Inner projections for two particles in a one-dimensional trap, with Rydberg-dressed repulsion

Two particles in ℝ have H = ½(p₁² + p₂² + r₁² + r₂²) + V in oscillator units, with V = 20/(64 + r⁶) at distance r. E is the lowest level with odd relative parity (as for polarized fermions) and an unexcited centre of mass.

Bounds are rounded outwards (lower ones down, upper ones up). Gaps come from the printed numbers.

Write the state as f(r) times the free r exp(−r²/4). On f, H = 2 + K + V, and means ⟨…⟩ have the weight r² exp(−r²/2). Here Krᵏ = k rᵏ − k(k + 1) rᵏ⁻², so Kr² = −6 + 2r² and Kr³ = −12r + 3r³. Its levels are 0, 2, 4, … ⟨Krᵏ⟩ = 0 and ⟨r⟩ = μ = 2√(2/π) ≈ 1.595769 give ⟨r²⟩ = 3, ⟨r³⟩ = 4μ, ⟨r⁴⟩ = 15, ⟨r⁵⟩ = 24μ, ⟨r⁶⟩ = 105, ⟨r⁷⟩ = 192μ, ⟨r⁸⟩ = 945, ⟨r⁹⟩ = 1920μ, ⟨r¹⁰⟩ = 10395, ⟨r¹¹⟩ = 23040μ and ⟨r¹²⟩ = 135135.

Schwarz's inequality gives V ≥ |g⟩⟨g|/⟨g²/V⟩ for any g. Choosing g = (K − ε)f makes this weaker repulsion solvable: it lifts as many of K's levels above ε as the quadratic form G = ⟨fg⟩ + ⟨g²/V⟩ has negative directions. Try f = 1, with Kf = 0 and 1/V = (64 + r⁶)/20:
⟨(64 + r⁶)f²⟩ = ⟨64 + r⁶⟩ = 64 + 105 = 169.
So G = (169/20)ε² − ε, negative from 0 to 0.118. Hence E − 2 ≥ 0.118.

At ε = 0.213, one level must be lifted:
f = 1 + 0.033r² − 0.0039r³
g = −0.411 + 0.0468r + 0.058971r² − 0.0108693r³
⟨fg⟩ ≈ ⟨−0.411 + 0.0468r + 0.045408r² − 0.007722r³ + 0.001763523r⁴ − 0.0005886738r⁵ + 0.00004239027r⁶⟩ ≈ −0.241026
⟨g²/V⟩ ≈ ⟨0.5405472 − 0.1231027r − 0.1481086r² + 0.0462536r³ + 0.00787268r⁴ − 0.00410223r⁵ + 0.008824103r⁶ − 0.00192348r⁷ − 0.002314196r⁸ + 0.0007227125r⁹ + 0.0001230106r¹⁰ − 0.00006409735r¹¹ + 5.907084×10⁻⁶r¹²⟩ ≈ 0.240899.
G ≈ −0.000127 < 0, so E − 2 ≥ 0.213. Bazley's projection on 1, 2, 4, 8 and 16 of K's eigenfunctions gives 0.118, 0.192, 0.2146, 0.21632 and 0.216887.

Building f from the first n of 1, r², r³, …, with Rayleigh–Ritz in the same, encloses E − 2. Gaps are relative to V's shift of this level, about 0.217.
n | lower | upper | gap | time
2 | 0.192 | 0.218 | 12% | 8 ms
3 | 0.2132 | 0.2170 | 1.8% | 10 ms
4 | 0.2132 | 0.2170 | 1.8% | 10 ms
6 | 0.21636 | 0.21693 | 0.26% | 30 ms
8 | 0.21672 | 0.21693 | 0.097% | 40 ms
12 | 0.216905 | 0.216921 | 0.0074% | 70 ms
16 | 0.2169185 | 0.2169209 | 0.0011% | 0.13 s
24 | 0.216920763 | 0.216920829 | 3.0×10⁻⁵% | 0.28 s
So 2.216920763 ≤ E ≤ 2.216920829.